The transverse-field Ising model on a polyhedron of 8 triangles and 2 quadrilaterals, at Γ = 3

With Pauli matrices on 8 sites, H = C − Γ Σ Xᵢ and C = Σ J ZᵢZⱼ over 16 bonds:
J = 2 on 1–8, 2–3, 3–5, 6–8, 7–8
J = 1 on 1–2, 2–4, 2–7, 4–5, 4–7, 5–6, 5–7
J = −1 on 1–7, 3–4, 3–8, 6–7
Bound the lowest energy E₀.

Bounds are rounded outwards (lower ones down, upper ones up), and the values g(b) are rounded down before they are summed. Errors come from the printed bounds.

C is least, −17, in 2 configurations, such as {1,3,4,6,7} down, which frustrates 3–8, 4–7. So −17 − 8×3 = −41 ≤ E₀ ≤ −24, the energy with every X = 1. Give each site half of its bonds' energy, of size at most ½Σ|J|. Xᵢ anticommutes with that, so E₀ ≥ −3×√(3² + 2²) − 2×√(3² + 2.5²) − √(3² + 3²) − 2×√(3² + 3.5²) ≥ −32.090.

No off-diagonal element is positive, so E₀ ≥ min Hψ/ψ over configurations, for any ψ > 0 (Barta). Take ψ = r^(C/2) with r = 0.849. If flipping site i raises C by 2bᵢ, then Hψ/ψ = Σ g(bᵢ) with g(b) = −b/2 − 3×0.849ᵇ, which is at least −4.454 at b = 7, −4.124 at 6, −3.824 at 5, −3.559 at 4, −3.336 at 3, −3.163 at 2, −3.047 at 1, −3 at 0, −3.034 at −1, −3.163 at −2, −3.403 at −3, −3.775 at −4, −4.302 at −5, −5.011 at −6, −5.936 at −7. The worst configuration at each value of C:
C | configurations | down spins of the worst | Hψ/ψ
−17 | 2 | {1,3,4,6,7} | 4g(5) + 3g(4) + g(2) ≥ −29.136
−13 | 4 | {1,3,6,7} | g(7) + g(5) + 2g(4) + 2g(3) + g(2) + g(−2) ≥ −28.394
−11 | 4 | {1,2,6,7} | g(7) + g(5) + g(4) + 3g(2) + g(1) + g(−1) ≥ −27.407
−9 | 12 | {1,4,6,7} | g(7) + g(5) + 2g(4) + 2g(1) + g(0) + g(−4) ≥ −28.265
−7 | 26 | {2,5} | g(6) + 2g(5) + g(2) + g(1) + 2g(0) + g(−5) ≥ −28.284
−5 | 8 | {1,2,4,5,6,7} | g(7) + g(4) + 2g(2) + g(1) + 2g(−1) + g(−4) ≥ −27.229
−3 | 28 | {2,4,5} | g(4) + 3g(3) + 2g(0) + g(−2) + g(−5) ≥ −27.032
−1 | 40 | {1,2,3,5,6,7} | g(5) + g(3) + 3g(2) + 2g(−3) + g(−6) ≥ −28.466
1 | 22 | {3,4} | 2g(4) + 2g(1) + g(−1) + 2g(−2) + g(−7) ≥ −28.508
3 | 42 | {1…7} | g(5) + 2g(2) + g(1) + g(−2) + g(−4) + 2g(−5) ≥ −28.739
5 | 38 | {2,3,5} | 3g(1) + 3g(0) + g(−6) + g(−7) ≥ −29.088
7 | 18 | {2,3} | g(1) + g(0) + 2g(−1) + 3g(−2) + g(−7) ≥ −27.54
9 | 8 | {3} | g(2) + 2g(−1) + 2g(−2) + g(−3) + g(−4) + g(−7) ≥ −28.671
11 | 2 | {2,3,4,5,7} | 3g(−2) + 4g(−3) + g(−4) ≥ −26.876
13 | 2 | {} | 4g(−2) + g(−3) + 3g(−5) ≥ −28.961
So Barta's bound is E₀ ≥ −29.136.

The eigenvector certifies −27.22439 ≤ E₀ ≤ −27.22438. It has mean X ≈ 0.83, and weight ≈ 0.15 on the 2 minima of C. Optimized Barta and Rayleigh bounds, with sizes counted after symmetry, and errors from that upper end relative to the 3.22438 that it gains below −24:
  log ψ ∝ C (1 parameter): −29.118 (59%) and −27.115 (3.4%)
  a weight per bond (10 parameters): −28.359 (35%) and −27.162 (1.9%)
  + ZᵢZⱼ at distance 2 (18 parameters): −27.546 (10%) and −27.2197 (0.15%)
  + any function of each bᵢ (35 parameters): −27.297 (2.3%) and −27.2238 (0.018%)
Minimizing ⟨H⟩ subject only to ⟨O†O⟩ ≥ 0 needs no enumeration. It gives −27.558 (10%; 60 moments) with O spanned by 1 and single Paulis, −27.558 (10%; 142 moments) with bond ZZ too and −27.2268 (0.075%; 867 moments, 0.6 s) with all bond strings.

The two simple lower bounds at other fields, each retuned, with wC shared out among the sites and the rest bounded by C's minimum:
Γ | w | anticommutation ≥ | r | Barta ≥ | E₀ ≤
0.25 | 0.15 | −18.21 | 0.57 | −17.23 | −17.06
1 | 0.55 | −21.78 | 0.71 | −18.99 | −18.02
10 | 1 | −82.84 | 0.9506 | −81.59 | −80.82